The Hartree–Fock weight in GeN⁻, from energy moments

GeN⁻ has a bond of 1.68 Å, with z pointing from Ge to N. Ĥ is the Coulomb Hamiltonian of 10 electrons (30 more are frozen) in 8 orbitals: 8σ² 9σ² 10σ² 4π⁴ of Hartree–Fock (RHF) in aug-cc-pVDZ, and the 3 virtual combinations closest to the STO-3G space. Its rounded integrals define a finite-basis problem, not the continuum one. Energies are in mEh, with totals counted from E(RHF) = −2129.731 Eh. The Fock levels are 8σ −762 (72% on N), 9σ −319 (58% on Ge), 10σ −146 (52% on Ge), 4π −115 (62% on N), 5π 407 (63% on Ge) and 11σ 724 (64% on Ge). Percentages are uncertified weights of orbitals on atoms and, below, of vectors in excitations i → a of the RHF determinant (only the largest are listed).

ψ is the lowest of 328 ¹A₁ states (in C₂v), with energy E₀. Bound w = |⟨Φ|ψ⟩|², for the RHF determinant Φ, from its Lanczos coefficients a_k (diagonal) and b_k, which encode its energy moments, and a sharp floor under the second level. Bounds are rounded outwards. Widths are taken from the printed bounds; other table entries, intermediate steps and diagnostics use unrounded values.

As exceptions, (V/D)², the share of the variance and the share of the slack come from the printed numbers.

The second ¹A₁ level (94% 4π → 5π), rounded down, is β = 132. A verified Cholesky factorization of Ĥ − β plus a rank-one term proves that only ψ lies below it (this step needs the whole matrix, and is not timed below). So w is Φ's whole weight below 132. These are the heaviest excitations in ψ, each with the norm V and mean energy D of its part of ĤΦ, and the first-order weight (V/D)² (all uncertified):
excitation | coupling V | energy D | (V/D)² | weight in ψ
4π² → 5π² | 241 | 907 | 0.071 | 0.056
10σ 4π → 5π 11σ | 194 | 1174 | 0.027 | 0.013
8σ 4π → 5π 11σ | 142 | 1688 | 0.0071 | 0.0048
9σ² → 5π² | 75 | 884 | 0.0072 | 0.0046
10σ² → 11σ² | 77 | 1188 | 0.0042 | 0.0021

Their V² make up 85% of the variance, b₁² = 386.42². With a₁ = 0, Cantelli's inequality gives w ≥ 132²/(132² + 386.42²) ≈ 0.104. Next, a₂ = 1518.66, so the Ritz values are 759.33 ∓ √(759.33² + 386.42²) = −92.67 and 1611.33. As E₀ is below the first, averaging (Ĥ − 1611.33)² in Φ gives w ≤ (386.42² + 1611.33²)/1704.00² ≈ 0.946 (Gauss). For the other side, the pivots of the Lanczos matrix minus β start from d₁ = −132, with d₂ = 1518.66 − 132 + 386.42²/132 = 2517.9. Closing the chain with a* = β + b₂²/d₂ = 132 + 763.79²/2517.9 = 363.7 makes β an eigenvalue, with the levels −209.9, 132 and 1960.2 (Gauss–Radau) and the lowest eigenvector (1, −0.5431, 0.7233). No spectrum with these moments has less weight below β (Chebyshev–Markov–Stieltjes), so w ≥ 1/(1 + 0.5431² + 0.7233²) ≈ 0.550.

Repeating this for 10 steps (2 ms to find a_k and b_k), the lowest levels also enclose E₀ (Lehmann, Ritz). The last column uses the uncertified w = 0.90500:
k | a_k | b_k | d_k | a* | E₀ ≥ | E₀ ≤ | w ≥ | w ≤ | width/(1 − w)
1 | 0 | 386 | −132 | −999 | −1131.3 | 0 | 0.104 | 1 | 9.4
2 | 1519 | 764 | 2518 | 364 | −209.9 | −92.6 | 0.550 | 0.946 | 4.2
3 | 2453 | 1140 | 2089 | 754 | −132.3 | −106.8 | 0.792 | 0.924 | 1.4
4 | 2754 | 1285 | 2000 | 958 | −117.5 | −110.3 | 0.868 | 0.915 | 0.49
5 | 2728 | 1348 | 1771 | 1158 | −114.1 | −111.6 | 0.891 | 0.910 | 0.20
6 | 2872 | 1244 | 1714 | 1036 | −112.92 | −112.08 | 0.8999 | 0.9073 | 0.078
7 | 2458 | 1242 | 1422 | 1216 | −112.61 | −112.27 | 0.9028 | 0.9061 | 0.035
8 | 2641 | 1210 | 1424 | 1161 | −112.49 | −112.36 | 0.9039 | 0.9055 | 0.017
9 | 2607 | 1046 | 1447 | 889 | −112.436 | −112.394 | 0.90459 | 0.90514 | 0.0058
10 | 2387 | 1035 | 1498 | 847 | −112.417 | −112.403 | 0.90484 | 0.90504 | 0.0021

At k = 3, 86% of the slack is in the lower bound, whose spectrum puts 0.15 at 132. The true second level has no weight, and the heaviest excited levels have 0.0055 at 261 (53% 4π → 5π), 0.0095 at 660 (33% 10σ 4π → 5π 11σ) and 0.0074 at 902 (25% 10σ² → 11σ²), uncertified. Lowering β to 10 or −64 would leave w ≥ 0.569 or 0.153. Knowing E₀ = −112.41 would give Eckart's w ≥ 132/244.41 ≈ 0.540, and Gordon's w ≤ 1/(1 + (112.41/386.42)²) ≈ 0.922, and then [0.849, 0.911] at k = 2, [0.891, 0.908] at k = 3 and [0.9006, 0.9060] at k = 4.

Varying Ge–N, with new orbitals each time:
Ge–N | b₁ | a₂ | b₂ | β | w ≥ (Cantelli) | w at k = 2 | w later | heaviest excitation
1.50 Å | 370 | 1610 | 771 | 198 | 0.222 | [0.681, 0.955] | [0.9217, 0.9253] at k = 6 | 4.6% 4π² → 5π²
1.68 Å | 386 | 1519 | 764 | 132 | 0.104 | [0.550, 0.946] | [0.9028, 0.9061] at k = 7 | 5.6% 4π² → 5π²
2.00 Å | 409 | 1354 | 763 | 36 | 0.007 | [0.283, 0.929] | [0.8598, 0.8624] at k = 9 | 7.6% 4π² → 5π²
2.30 Å | 426 | 1251 | 789 | −33 | none | [0.099, 0.914] | [0.8098, 0.8142] at k = 10 | 9.8% 4π² → 5π²
2.70 Å | 446 | 1182 | 839 | −104 | none | [0.008, 0.900] | [0.7352, 0.7377] at k = 13 | 12% 4π² → 5π²

So w falls at each step from 1.50 Å to 2.70 Å.